Li₃Be¹²⁺ as a regular tetrahedron: a lower bound from the local energy, built term by term

An electron moves around these fixed nuclei, with positions (x, y, z) in bohr:
  1: charge 4 at (0.298, 0, 0.211)
  2: charge 3 at (−0.102, 0.4, −0.355)
  3: charge 3 at (−0.102, −0.4, −0.355)
  4: charge 3 at (−0.502, 0, 0.211)
E is the ground-state energy. In atomic units, without the constant repulsion between the nuclei, H = −∇²/2 + V, where V is the sum over the nuclei of −(charge)/(distance from the nucleus). Write Δ for ∇².
A variational calculation with many Gaussians gives E ≈ −20.81 (computed). The task is to prove a lower bound without a basis set.

Terms that are alike share a coefficient, and are written as sums:
  Σ is over all the nuclei
  Σ_A is over nucleus 1
  Σ_B is over nuclei 2, 3 and 4
  Σ_K is over the pairs (1, 2), (1, 3) and (1, 4), 0.80 apart
  Σ_L is over the pairs (2, 3), (2, 4) and (3, 4), 0.80 apart
  Σ_T is over the triples (1, 2, 3), (1, 2, 4) and (1, 3, 4)
  Σ_U is over the triple (2, 3, 4)
Inside a sum, a, b and d are the electron's distances from the first, second and third nucleus. So |∇a| = 1 and Δa = 2/a, and c = ∇a·∇b is the cosine of the angle between the directions to the two nuclei. Also r² = x² + y² + z².

The local energy of φ = exp(−S) is
  W = Hφ/φ = V + ΔS/2 − |∇S|²/2.
For any state ψ, integration by parts gives ⟨ψ|H − W|ψ⟩ = ∫|∇ψ − ψ∇φ/φ|²/2 ≥ 0, so E ≥ inf W (Barta's inequality). Here S must be finite inside the region. It may have cusps, but no kink across a surface, which would add a delta function to W. W is concave in the coefficients of S, so optimizing them is a convex problem with one constraint for each configuration, and only a few constraints are active. Adding a multiple of f to S changes W at the rate Δf/2 − ∇S·∇f. It can raise the best bound by at most its coefficient times the sum of these rates, weighted by the active constraints' Lagrange multipliers. Limits are for ε → 0⁺. Where W diverges, the constraint is that its leading coefficient is not negative, and the rates are those of that coefficient. The rates use the printed coefficients. Multipliers and optimized values are only computed. The multipliers add up to 1, apart from those where W diverges, and negligible ones are left out. “Proved” means that W ≥ the bound was verified for all configurations by interval arithmetic on boxes, with 1/r as a coordinate far away, and with each pole bounded through its coefficient. Proved bounds are rounded down, and the gaps and their percentages come from the bounds and E as printed.

Start with S = α Σ_A(a) + β Σ_B(a), a product of orbitals on all the nuclei. W's poles at the nuclei must not be negative, so α ≥ 4 and β ≥ 3. But far away all the ∇a are parallel, so |∇S|² tends to at least 169, and the best bound is only −169/2. S needs each cusp only near its own nucleus.

Each new term comes from a scan of simple ones, with additive constants sized from the variational calculation. Every candidate in turn is added, with all the coefficients roughly optimized, and one is picked by how close its bound comes to the computed E, with a penalty for a long formula. The other candidates shown are sampled afterwards, favouring those that gain, but leaving out any that beat it or nearly tie. Pairs of the candidates shown are tried too, though some may be skipped. A pair is kept only if it looks clearly better than those tried that include the term picked and have no tiny coefficient. The search also tries dropping a term that it added earlier. These tries are reported only when they are adopted.

Round 1. About 140 candidates are tried for a term γf, including these:
  f = Σ_K(a/(0.3 + b)), Δf = Σ_K(2/(a(0.3 + b)) − 2a/(b(0.3 + b)²) − 2c/(0.3 + b)² + 2a/(0.3 + b)³).
  f = ln(Σ(exp(−5a))), for which, with m for the sum, ∇m = Σ((−5 exp(−5a))∇a), Δm = Σ((25 − 10/a) exp(−5a)) and Δf = Δm/m − |∇m|²/m².
  f = ln(2 Σ_A(exp(−2a)) + Σ_B(exp(−2a))).
  f = 1/Σ(1/(1 + a)), for which, with m for the sum, ∇m = Σ((−1/(1 + a)²)∇a), Δm = Σ(2/(1 + a)³ − 2/(a(1 + a)²)) and Δf = 2|∇m|²/m³ − Δm/m².
  f = ln(Σ(exp(−4a))), for which, with m for the sum, ∇m = Σ((−4 exp(−4a))∇a), Δm = Σ((16 − 8/a) exp(−4a)) and Δf = Δm/m − |∇m|²/m².
With all the coefficients optimized again:
  f | best γ | bound
  Σ_K(a/(0.3 + b)) | −0.78 | −30.5
  ln(Σ(exp(−5a))) | −0.65 | −23.1
  ln(2 Σ_A(exp(−2a)) + Σ_B(exp(−2a))) | −2.9 | −21.5
  1/Σ(1/(1 + a)) | 33 | −22.5
  ln(Σ(exp(−4a))) | −0.90 | −22.4
Keep ln(2 Σ_A(exp(−2a)) + Σ_B(exp(−2a))), so that S = α Σ_A(a) + β Σ_B(a) + γ ln(2 Σ_A(exp(−2a)) + Σ_B(exp(−2a))).
With γ = −2.9, β = −0.045 and α = −0.22, E ≥ −21.49 is proved, which leaves a gap of 0.68 to the computed E.
At the optimum, the active constraints are:
  (1) (−0.12, 0, −0.09), 0.48 from nuclei 2 and 3: multiplier 0.51
  (2) (0.49, 0, 0.17), 0.20 from nucleus 1: multiplier 0.36
  (3) (−0.63, 0, 0.3), 0.16 from nucleus 4: multiplier 0.13

Round 2. About 130 candidates are tried for a term δf, including these:
  f = ln(Σ(1/(0.5 + a²))), for which, with m for the sum, ∇m = Σ((−2a/(0.5 + a²)²)∇a), Δm = Σ(8a²/(0.5 + a²)³ − 6/(0.5 + a²)²) and Δf = Δm/m − |∇m|²/m².
  f = Σ_K(ln(a² + b²)), Δf = Σ_K(12/(a² + b²) − 4a²/(a² + b²)² − 4b²/(a² + b²)² − 8abc/(a² + b²)²).
  f = Σ_T(abd/(a + b + d)³).
  f = Σ_U(abd/(a + b + d)²).
One more from the sample is left out, because its weighted sum of rates is unreliable.
With all the coefficients optimized again:
  f | rates at (1), (2), (3) | weighted sum | best δ | bound
  ln(Σ(1/(0.5 + a²))) | −2.3, 1.5, 1.6 | −0.43 | −0.52 | −21.32
  Σ_K(ln(a² + b²)) | 23, −18, −24 | 2.1 | 0.012 | −21.47
  Σ_T(abd/(a + b + d)³) | −0.59, −0.25, −0.044 | −0.40 | −0.97 | −21.18
  Σ_U(abd/(a + b + d)²) | −0.054, −0.33, 0.068 | −0.14 | −1.2 | −21.39
Keep Σ_T(abd/(a + b + d)³), so that S = α Σ_A(a) + β Σ_B(a) + γ ln(2 Σ_A(exp(−2a)) + Σ_B(exp(−2a))) + δ Σ_T(abd/(a + b + d)³).
With δ = −1, γ = −3.12, β = −0.116 and α = −0.32, E ≥ −21.19 is proved, which leaves a gap of 0.38.
At the optimum, the active constraints are:
  (1) (0.25, 0.26, 0.36), 0.30 from nucleus 1: multiplier 0.47
  (2) (−0.21, 0, −0.15), 0.46 from nuclei 2, 3 and 4: multiplier 0.45
  (3) (−0.66, 0, 0.32), 0.19 from nucleus 4: multiplier 0.08
  (4) (0.298 + ε, 0, 0.211), on nucleus 1: εW → α − 1.54γ + 0.469δ − 4 (to three digits), multiplier 0.76

Round 3. About 130 candidates are tried for a term ηf, including these:
  f = ln(Σ(exp(−5a))).
  f = Σ_T(1/(a + b + d)).
  f = Σ_L(1/(0.5 + ab)), Δf = Σ_L(−2a/(b(0.5 + ab)²) − 2b/(a(0.5 + ab)²) − 2c/(0.5 + ab)² + 2a²/(0.5 + ab)³ + 2b²/(0.5 + ab)³ + 4abc/(0.5 + ab)³).
  f = ln(0.03 Σ_A(exp(−8a)) + Σ_B(exp(−8a))).
  f = Σ_K(1/(0.1 + ab)), Δf = Σ_K(−2a/(b(0.1 + ab)²) − 2b/(a(0.1 + ab)²) − 2c/(0.1 + ab)² + 2a²/(0.1 + ab)³ + 2b²/(0.1 + ab)³ + 4abc/(0.1 + ab)³).
With all the coefficients optimized again:
  f | rates at (1), (2), (3), (4) | weighted sum | best η | bound
  ln(Σ(exp(−5a))) | 7.8, 2.5, 1.0, −4.7 | 1.3 | 0.047 | −21.14
  Σ_T(1/(a + b + d)) | 5.04, −4.36, 6.32, −1.17 | 0.023 | no gain (meaning under about 1% of what is left to gain)
  Σ_L(1/(0.5 + ab)) | 7.6, −7.6, 11, 0 | 1.0 | 0.0046 | −21.18
  ln(0.03 Σ_A(exp(−8a)) + Σ_B(exp(−8a))) | 23, 14, −0.15, −6.9 | 12 | 0.014 | −21.06
  Σ_K(1/(0.1 + ab)) | 88, 1.3, 70, −240 | −130 | −0.00084 | −21.16
Keep ln(0.03 Σ_A(exp(−8a)) + Σ_B(exp(−8a))), so that S = α Σ_A(a) + β Σ_B(a) + γ ln(2 Σ_A(exp(−2a)) + Σ_B(exp(−2a))) + δ Σ_T(abd/(a + b + d)³) + η ln(0.03 Σ_A(exp(−8a)) + Σ_B(exp(−8a))).
With η = 0.014, δ = −0.9, γ = −3.26, β = −0.133 and α = −0.48, E ≥ −21.07 is proved, which leaves a gap of 0.26.

Round 4. About 120 candidates are tried for a term ζf, including these:
  f = Σ_A(1/(0.5 + a²)), Δf = Σ_A(8a²/(0.5 + a²)³ − 6/(0.5 + a²)²).
  f = Σ_T(ln(a² + b² + d²)).
  f = Σ_A(1/(0.05 + a²)), Δf = Σ_A(8a²/(0.05 + a²)³ − 6/(0.05 + a²)²).
  f = Σ_K(ln(a + b)), Δf = Σ_K(2/(a(a + b)) + 2/(b(a + b)) − 2(1 + c)/(a + b)²).
With all the coefficients optimized again:
  f | best ζ | bound
  Σ_A(1/(0.5 + a²)) | 0.064 | −21.020
  Σ_T(ln(a² + b² + d²)) | 0.010 | −21.047
  Σ_A(1/(0.05 + a²)) | no gain
  Σ_K(ln(a + b)) | no gain
Keep Σ_A(1/(0.5 + a²)), so that S = α Σ_A(a) + β Σ_B(a) + γ ln(2 Σ_A(exp(−2a)) + Σ_B(exp(−2a))) + δ Σ_T(abd/(a + b + d)³) + η ln(0.03 Σ_A(exp(−8a)) + Σ_B(exp(−8a))) + ζ Σ_A(1/(0.5 + a²)).
With ζ = 0.07, η = 0.016, δ = −1.25, γ = −3.35, β = −0.17 and α = −0.41, E ≥ −21.03 is proved, which leaves a gap of 0.22.

So far, S = −0.41 Σ_A(a) − 0.17 Σ_B(a) − 3.35 ln(2 Σ_A(exp(−2a)) + Σ_B(exp(−2a))) − 1.25 Σ_T(abd/(a + b + d)³) + 0.016 ln(0.03 Σ_A(exp(−8a)) + Σ_B(exp(−8a))) + 0.07 Σ_A(1/(0.5 + a²))
gives E ≥ −21.03. The gap is 1.1% of the binding energy, −E.

The search went further. Those steps are left out, as each gained little or was not proved, but they did lead to a better bound. The best one proved is E ≥ −21.017, which leaves a gap of 0.21, and comes from
  S = −0.32 Σ_A(a) − 0.144 Σ_B(a) − 3.194 ln(2 Σ_A(exp(−2a)) + Σ_B(exp(−2a))) − 1.3 Σ_T(abd/(a + b + d)³) + 0.015 ln(0.03 Σ_A(exp(−8a)) + Σ_B(exp(−8a))) + 0.08 Σ_A(1/(0.5 + a²)) − 0.04 ln(2 Σ_A(exp(−4a)) + Σ_B(exp(−4a))).